Weighted clusters for the spin-1/2 ring-exchange model on a four-coordinated hexagonal net, J = (1, 1, 0.3), K = 0.3

Spins 1/2 sit on an infinite four-coordinated hexagonal net. Its 3D cell has six sites (A1 to A6), and A1(1,1,0) is A1 shifted by (1,1,0) cells. Each cell's twelve bonds form three symmetry classes:
class 1, J₁ = 1: A1–A6, A2–A3, A4–A5 (making dimers)
class 2, J₂ = 1: A1–A1(1,1,0), A2–A2(1,1,0), A3–A3(0,1,0), A4–A4(0,1,0), A5–A5(1,0,0), A6–A6(1,0,0) (making chains)
class 3, J₃ = 0.3: A1–A2, A3–A4, A5–A6(0,0,1) (making dimers)
H = Σ J Sᵢ·Sⱼ + K Σ R counts each bond once, with K = 0.3 and ħ = 1. Each cell has a term R on the rings A1–A1(1,1,0)–A2(1,1,0)–A2, A3–A3(0,1,0)–A4(0,1,0)–A4 and A5–A5(1,0,0)–A6(1,0,1)–A6(0,0,1). It is the cyclic permutation of the four spins plus its inverse. Bound the ground-state energy per site, e.

Bounds are rounded outwards (lower ones down, upper ones up). Unless stated otherwise, gaps and percentages come from the printed numbers.

Let c₁, c₂, c₃ be the means of ⟨S·S⟩ over each class and r that of ⟨R⟩ over the rings. Then e = 0.5 c₁ + c₂ + 0.15 c₃ + 0.15 r. One bond has S·S = −3/4, 1/4 at total spin 0, 1, with levels −0.75, 0.25 in classes 1 and 2; −0.225, 0.075 in class 3. R lies between −2 and 2. Term by term, e ≥ −(3/2) × 0.75 − (1/2) × 0.225 − (1/2) × 0.6 = −1.5375.

Any state bounds e from above. These repeat a unit along the given cell vectors, perhaps with commuting or disjoint gates on top, so that interval arithmetic can evaluate them on the infinite lattice.
optimized unit | repeated by | e ≤
24 unentangled spins | (2,0,0) (0,2,0) (0,0,1) | −0.3878
one 16-site and one 8-site cluster | (2,0,0) (1,0,−1) (0,2,0) | −0.4931
one 16-site and one 8-site cluster joined by six 4-site gates | (2,0,0) (1,0,−1) (0,2,0) | −0.5433

For Anderson's cluster bound, spread one cell's total couplings, 3 for c₁, 6 for c₂, 0.9 for c₃ and 0.9 for r, over the matching terms in a cluster, to make an operator W. Averaged over its symmetry copies, ⟨W⟩ = 6e in the ground state, so e ≥ λ/6 for its lowest eigenvalue λ. The weights can be tuned, and other terms added with weights that cancel over equivalent places, since neither changes that average. These are six of 43 clusters tried with tuned weights, each the best trade-off of bound and simplicity in its size range, except V, picked as a weaker contrast:
I, A1 with its four neighbours and two further sites: A1, A6, A2, A1(1,1,0), A1(−1,−1,0), A2(1,1,0), A2(−1,−1,0)
II, A1 with its four neighbours and four further sites: A1, A6, A2, A1(1,1,0), A1(−1,−1,0), A2(1,1,0), A2(−1,−1,0), A6(1,1,0), A6(−1,−1,0)
III, a square with seven of its eight neighbours: A1, A2, A2(1,1,0), A1(1,1,0), A3, A3(1,1,0), A6, A1(−1,−1,0), A2(−1,−1,0), A1(2,2,0), A2(2,2,0)
IV, a square with its eight neighbours: A1, A2, A2(1,1,0), A1(1,1,0), A1(−1,−1,0), A2(−1,−1,0), A1(2,2,0), A2(2,2,0), A3, A6, A3(1,1,0), A6(1,1,0)
V, a class-1 bond with its six neighbours and four further sites: A1, A6, A2, A5(0,0,−1), A6(1,0,0), A6(−1,0,0), A1(1,1,0), A1(−1,−1,0), A2(1,1,0), A2(−1,−1,0), A5(1,0,−1), A5(−1,0,−1)
VI, a square with its eight neighbours and four further sites: A1, A2, A2(1,1,0), A1(1,1,0), A1(−1,−1,0), A2(−1,−1,0), A1(2,2,0), A2(2,2,0), A3, A6, A3(1,1,0), A6(1,1,0), A1(−2,−2,0), A2(−2,−2,0), A1(3,3,0), A2(3,3,0)

The table has certified lower bounds on e, with the number of free weights in brackets. The gap is from a row's best bound to the best trial state's energy, relative to 0.5808, that state's depth below the infinite-temperature energy 0.0375.
cluster | sites | bonds by class | equal weights | tuned weights | added pair terms | added four-site terms | gap | seconds
I | 7 | 1+4+3 | −0.7949 | −0.7053 (2) | −0.7047 (4) | −0.7047 (12) | 28% | <0.1
II | 9 | 3+4+3 | −0.7653 | −0.6988 (3) | −0.6935 (8) | −0.6855 (34) | 24% | 0.3
III | 11 | 3+6+4 | −0.7206 | −0.6674 (12) | −0.6560 (41) | not run | 19% | 1
IV | 12 | 4+6+4 | −0.7014 | −0.6610 (3) | −0.6555 (6) | −0.6495 (54) | 18% | 2
V | 12 | 1+8+6 | −0.7784 | −0.6957 (2) | −0.6957 (4) | −0.6833 (12) | 24% | 0.7
VI | 16 | 4+10+6 | −0.7213 | −0.6561 (6) | −0.6488 (16) | not run | 18% | 15
On VI, tuned weights close 37% of the gap from −0.7213 and added pair terms 4.1%. The 11 sites of III beat the 12 of V by 0.0273.

Number the sites of IV from 1 to 12. Each row's terms share its weight evenly.
for | terms | equal weight | mean in a ground state of that W | tuned weight
c₁ | 1–10, 2–9, 3–11, 4–12 | 3 | −0.494 | 3
c₂ | 1–4, 2–3 | 2 | −0.239 | 3.24
c₂ | 1–5, 2–6, 3–8, 4–7 | 4 | −0.327 | 2.76
c₃ | 1–2, 3–4 | 0.45 | −0.072 | 1.18
c₃ | 5–6, 7–8 | 0.45 | −0.402 | −0.28
r | 1–4–3–2 | 0.3 | −0.446 | 0.44
r | 4–7–8–3, 5–1–2–6 | 0.6 | −0.986 | 0.46
Equal weights let c₂ be −0.327 on 1–5 but −0.239 on the equivalent 1–4. Tuning gives these two terms the weights 0.69 and 1.6, and both means become −0.346 in a mixture of the tuned W's lowest states. For total Sᶻ = 0, 1, 2, 3, 4, W's lowest levels are −3.9657, −3.9472, −3.9028, −3.7488, −2.5429, and no other sector goes below the least of them. With these rounded weights, interval Cholesky factorization proves W ≥ −3.9658, so e ≥ −0.6610.

That optimum still tells apart operators that the lattice makes equivalent. Added terms equalize the sets (a) and (b) in turn, each the best of up to four tried, using two of the three further free weights.
set | added terms | mean just before its turn | weight
(a) | S·S on 1–11, 2–12, 3–10, 4–9 | −0.130 | 0.5
(a) | S·S on 5–9, 6–10, 7–11, 8–12 | −0.258 | −0.5
(b) | S·S on 1–12, 2–11, 3–9, 4–10 | 0.219 | −0.3
(b) | S·S on 5–10, 6–9, 7–12, 8–11 | 0.224 | 0.3
The seven earlier weights are now 3, 3, 3, 0.9, 0, 0.4, 0.5. With this rounding, W ≥ −3.9352, so e ≥ −0.6559, a gain of 0.0051. With unrounded weights, the two steps bring 98% and 2% of the gain. The table's −0.6555 comes from a separate certificate, with all six free weights tuned to seven decimals.

The best lower bound is the table's entry for VI with added pair terms, whose certificate isn't printed. So −0.6488 ≤ e ≤ −0.5433, which is 0.1555 to 0.2610 below the unentangled state's −0.3878. Diagonalizing 18 sites with periods (1,2,0) (1,−1,0) (0,0,1) gives an uncertified −0.5586.
uncertified mean | optimum of cluster VI | best trial state | difference × coefficient in e
c₁ | −0.4204 | −0.3738 | 0.0233
c₂ | −0.3311 | −0.3294 | 0.0017
c₃ | −0.1212 | −0.0592 | 0.0093
r | −0.5958 | −0.1209 | 0.0712
The last column adds up to 0.1055, which is cluster VI's gap.

Retuning cluster IV, without added terms, at other values of K gives these bounds, beside its uncertified means:
K | e ≥ | c₁ | c₂ | c₃ | r
−0.3 | −0.7078 | −0.30 | −0.40 | −0.27 | 0.79
−0.1 | −0.6489 | −0.38 | −0.41 | −0.16 | 0.38
0.1 | −0.6314 | −0.43 | −0.40 | −0.12 | −0.04
0.5 | −0.7484 | −0.33 | −0.27 | −0.15 | −1.16
0.7 | −0.8818 | −0.23 | −0.23 | −0.15 | −1.46
1.1 | −1.1948 | −0.15 | −0.19 | −0.16 | −1.64
Used as a trial state at another K, the original ground state has energy e + (0.5 r)(K − 0.3), which can't be below that row's bound. Since e ≤ −0.5433, K = 1.1 gives r ≥ (−1.1948 + 0.5433)/0.4 ≥ −1.629 and K = −0.1 gives r ≤ (−0.6489 + 0.5433)/(−0.2) ≤ 0.528.